Temple and Lehmann bounds for a potential that changes its power in the s wave

In the continuum in three dimensions, H = −∇² + V(r) (ħ = 1, mass ½), with V(r) = 30r√(1 + r²). Bound the lowest level E with ℓ = 0, using N-term polynomials in r times r e^(−3.5r) or in r² times r e^(−3r²) as reduced radial functions. Errors are relative to the kinetic energy.

Bounds are rounded outwards (lower ones down, upper ones up), and Temple's parameter ρ is rounded down. Errors and the gap come from the printed numbers.

Temple's bound, E ≥ ⟨H⟩ − σ²/(ρ − ⟨H⟩) with σ² = ⟨H²⟩ − ⟨H⟩², follows from (H − E)(H − ρ) ≥ 0. It needs a ρ above ⟨H⟩ and no higher than the rest of this sector's spectrum. Interval arithmetic shows V ≥ 161.913 − 0.01334275/sinh²(0.53r) − 156.379839 sech²(0.53r). That Pöschl–Teller potential, a constant plus α²s(s − 1)/sinh²(αr) − α²b(b + 1) sech²(αr) with α = 0.53, s = 0.95 and b = 23.1, adds −α²(b − s − 2n)² to that constant for n nodes. It therefore has its second level at 161.913 − (0.53·20.15)² ≈ 47.86, so take ρ = 47. For reference, node counting gives 24.858762 < E < 24.858763, with a kinetic energy near 9.48. The tables give the N-term Ritz upper bound, that state's variance and Temple bound, and Lehmann's lower bound. Brackets give errors from the middle of the node count's interval.

For u = r e^(−3.5r), Hu/u = 7/r − 12.25 + 30r√(1 + r²). ⟨1/r⟩ = 7/2 = 3.5 and ⟨r√(1 + r²)⟩ ≈ 0.503959, so ⟨H⟩ ≈ 27.3688. The square is 49/r² − 171.5/r + 150.0625 + r²(900 + 900r²) + 420√(1 + r²) − 735r√(1 + r²), so ⟨H²⟩ ≈ 1200.500 − 600.250 + 150.063 + 355.352 + 465.952 − 370.410 ≈ 1201.21 and σ² ≈ 452.16. Temple subtracts 452.16/19.631 ≈ 23.03.
With u normalized and ru added, the matrices of 1, H and H² are S ≈ [[1, 0.428571], [0.428571, 0.244898]], H ≈ [[27.3688, 10.9631], [10.9631, 8.04207]] and G ≈ [[1201.21, 210.398], [210.398, 350.878]]. From the unrounded entries, Ritz's equation is λ² − 87.3447λ + 1631.88 ≈ 0. Lehmann's bound, the best Temple bound in the span, is the root below ρ of det(G − ρH − λ(H − ρS)), here λ² − 294.751λ + 5600.80 ≈ 0.
N | Ritz | its σ² | its Temple bound | Lehmann
1 | 27.37 (26%) | 452 | 4.3 (217%) | 4.3 (217%)
2 | 27.08 (23%) | 284 | 12.8 (127%) | 20.41 (47%)
3 | 25.23 (3.9%) | 32.3 | 23.74 (12%) | 24.29 (6.0%)
4 | 24.97 (1.2%) | 49.2 | 22.73 (22%) | 24.41 (4.7%)
6 | 24.886 (0.29%) | 5.70 | 24.62 (2.5%) | 24.793 (0.69%)
8 | 24.8629 (0.044%) | 3.37 | 24.71 (1.6%) | 24.831 (0.29%)
At N = 8 (0.9 s), the Ritz state's innermost 1% of probability carries 81% of σ², and its outermost 1% carries 7%.

For u = r e^(−3r²), Hu/u = 18 − 36r² + 30r√(1 + r²). ⟨r²⟩ = 1/4 = 0.25 and ⟨r√(1 + r²)⟩ ≈ 0.5300185, so ⟨H⟩ ≈ 24.90056. The square is 324 − 1296r² + 1296r⁴ + r²(900 + 900r²) + 1080r√(1 + r²) − 2160r³√(1 + r²), so ⟨H²⟩ ≈ 324.000 − 324.000 + 135.000 + 318.750 + 572.420 − 404.465 ≈ 621.705 and σ² ≈ 1.667. Temple subtracts 1.667/22.10 ≈ 0.07543.
Adding r²u gives S ≈ [[1, 0.25], [0.25, 0.104167]], H ≈ [[24.9006, 6.36757], [6.36757, 3.64703]] and G ≈ [[621.705, 165.752], [165.752, 141.994]]. From the unrounded entries, Ritz's equation is λ² − 73.36923λ + 1206.410 ≈ 0. Lehmann's is λ² − 74.42394λ + 1231.303 ≈ 0.
N | Ritz | its σ² | its Temple bound | Lehmann
1 | 24.901 (0.45%) | 1.67 | 24.825 (0.36%) | 24.825 (0.36%)
2 | 24.880 (0.22%) | 1.22 | 24.824 (0.37%) | 24.825 (0.36%)
3 | 24.8643 (0.058%) | 0.490 | 24.842 (0.18%) | 24.843 (0.17%)
4 | 24.86087 (0.022%) | 0.252 | 24.8494 (0.099%) | 24.8496 (0.097%)
6 | 24.85926 (0.0052%) | 0.0908 | 24.8551 (0.039%) | 24.8551 (0.039%)
8 | 24.858935 (0.0018%) | 0.0429 | 24.8569 (0.020%) | 24.8570 (0.019%)
At N = 8 (0.9 s), the Ritz state's innermost 1% of probability carries 39% of σ², and its outermost 1% carries 10%. The node count's ρ = 48.4 would take Lehmann's bound to 24.8572 (0.016%).

With ρ = 47, the tables give at best 24.8570 ≤ E ≤ 24.858935, a gap of 0.020%.